Bounds along a uniform stretch of H₇⁵⁺ (centred octahedron)

Two electrons move in the continuum around fixed nuclei: H(2) and H(3) are the poles of a regular octahedron and H(4), H(5), H(6) and H(7) go round its equator, all at a distance R from H(1) at its centre. In atomic units Ĥ = h₁ + h₂ + 1/r₁₂ + 15.9852…/R, with h = −∇²/2 − 1/r_H(1) − 1/r_H(2) − 1/r_H(3) − 1/r_H(4) − 1/r_H(5) − 1/r_H(6) − 1/r_H(7), and the last term of Ĥ is the Coulomb energy among the centres. The point group is Oh, with H(1) at (0, 0, 0)R and H(2) at (0, 1.00, 0)R and the others placed by symmetry. Enclose the lowest singlet and triplet at R = 1.25, 2 and 3, and the two-electron levels between those sizes.

Bounds are rounded outwards (lower ones down, upper ones up), with a²L rounded down and the tangents' coefficients up. Gaps come from the printed numbers.

Certified lower bounds on the lowest few levels of h are:

R | 1a₁g | 1t₁u | 2a₁g | 1eg
1.25 | −4.987 | −3.581 | −2.698 | −2.671
2 | −3.452 | −2.683 | −2.254 | −2.287
3 | −2.5017 | −2.0235 | −1.8681 | −1.8641

The electrons' repulsion is positive, so filling those levels gives a lower bound, called bare. Bazley's bound restores part of the repulsion, by the Cauchy–Schwarz inequality 1/r₁₂ ≥ (Q r₁₂ Q)⁻¹ on a set Q of orbital pairs. Correlated Gaussians give the upper bound. If that lies below Bazley's bound ρ on the next level of the same symmetry (or a later one, if several are treated together), their residual, weighted by the inverse kinetic energy, gives a third lower bound (Temple and Lehmann). The lowest singlet has no node and so is totally symmetric, while for other spins the lower bounds are taken over every symmetry and Gaussians are tried in the likeliest. The leading configurations' weights are uncertified. These first tables omit the Coulomb energy among the centres, and give in brackets the gap to the upper bound as a share of the trial function's mean electron repulsion W.

R | lowest singlet found | W | bare | Bazley | ρ | best enclosure
1.25 | ¹A₁g (1a₁g)² 97% | 0.826 | −9.974 | −9.122 (5.8%) | −7.058 | [−9.074528, −9.074143] (0.047%)
2 | ¹A₁g (1a₁g)² 94%, 1a₁g 2a₁g 3% | 0.585 | −6.904 | −6.269 (4.4%) | −5.17 | [−6.243942, −6.243427] (0.088%)
3 | ¹A₁g (1a₁g)² 87%, 1a₁g 2a₁g 10% | 0.437 | −5.0034 | −4.4952 (4.1%) | −3.944 | [−4.47903, −4.47743] (0.37%)

R | lowest triplet found | W | bare | Bazley | ρ | best enclosure
1.25 | ³T₁u 1a₁g 1t₁u 99% | 0.574 | −8.568 | −7.992 (3.4%) | −6.757 | [−7.972899, −7.972611] (0.050%)
2 | ³T₁u 1a₁g 1t₁u 98% | 0.414 | −6.135 | −5.710 (2.4%) | −4.922 | [−5.700605, −5.700259] (0.084%)
3 | ³T₁u 1a₁g 1t₁u 97% | 0.307 | −4.5252 | −4.2074 (2.6%) | −3.872 | [−4.20038, −4.19937] (0.33%)

R | triplet − singlet with Bazley's bounds | with the best
1.25 | [1.082143, 1.149389] | [1.101244, 1.101917]
2 | [0.533427, 0.568741] | [0.542822, 0.543683]
3 | [0.27003, 0.29583] | [0.27705, 0.27966]

Scaling lengths by R turns R²Ĥ into a kinetic energy plus R times a fixed potential, so for the total energy R²E is concave. At each size a, adding the centres' unrounded energy gives totals L ≤ E ≤ U. Chords of a²L bound R²E from below, and the trial function, of kinetic energy T, gives the tangent a²T + a(U − T)R from above. U is raised by 0.0001, which covers the rounding of T for R ≥ a/2.

a | singlet [L, U] | T | a²L | tangent | halfway to the next size
1.25 | [3.7136, 3.7142] | 2.0452 | 5.8025 | 3.1957 + 2.0863R | E(1.625) ∈ [2.423, 2.486]
2 | [1.7486, 1.7494] | 1.1703 | 6.9944 | 4.6812 + 1.1582R | E(2.5) ∈ [1.171, 1.212]
3 | [0.8493, 0.8511] | 0.7913 | 7.6437 | 7.1217 + 0.1794R | —

a | triplet [L, U] | T | a²L | tangent | halfway to the next size
1.25 | [4.8153, 4.8158] | 2.5375 | 7.5239 | 3.9649 + 2.8479R | E(1.625) ∈ [3.160, 3.241]
2 | [2.2920, 2.2925] | 1.4765 | 9.1680 | 5.9060 + 1.6320R | E(2.5) ∈ [1.545, 1.598]
3 | [1.1280, 1.1292] | 1.0114 | 10.1520 | 9.1026 + 0.3534R | —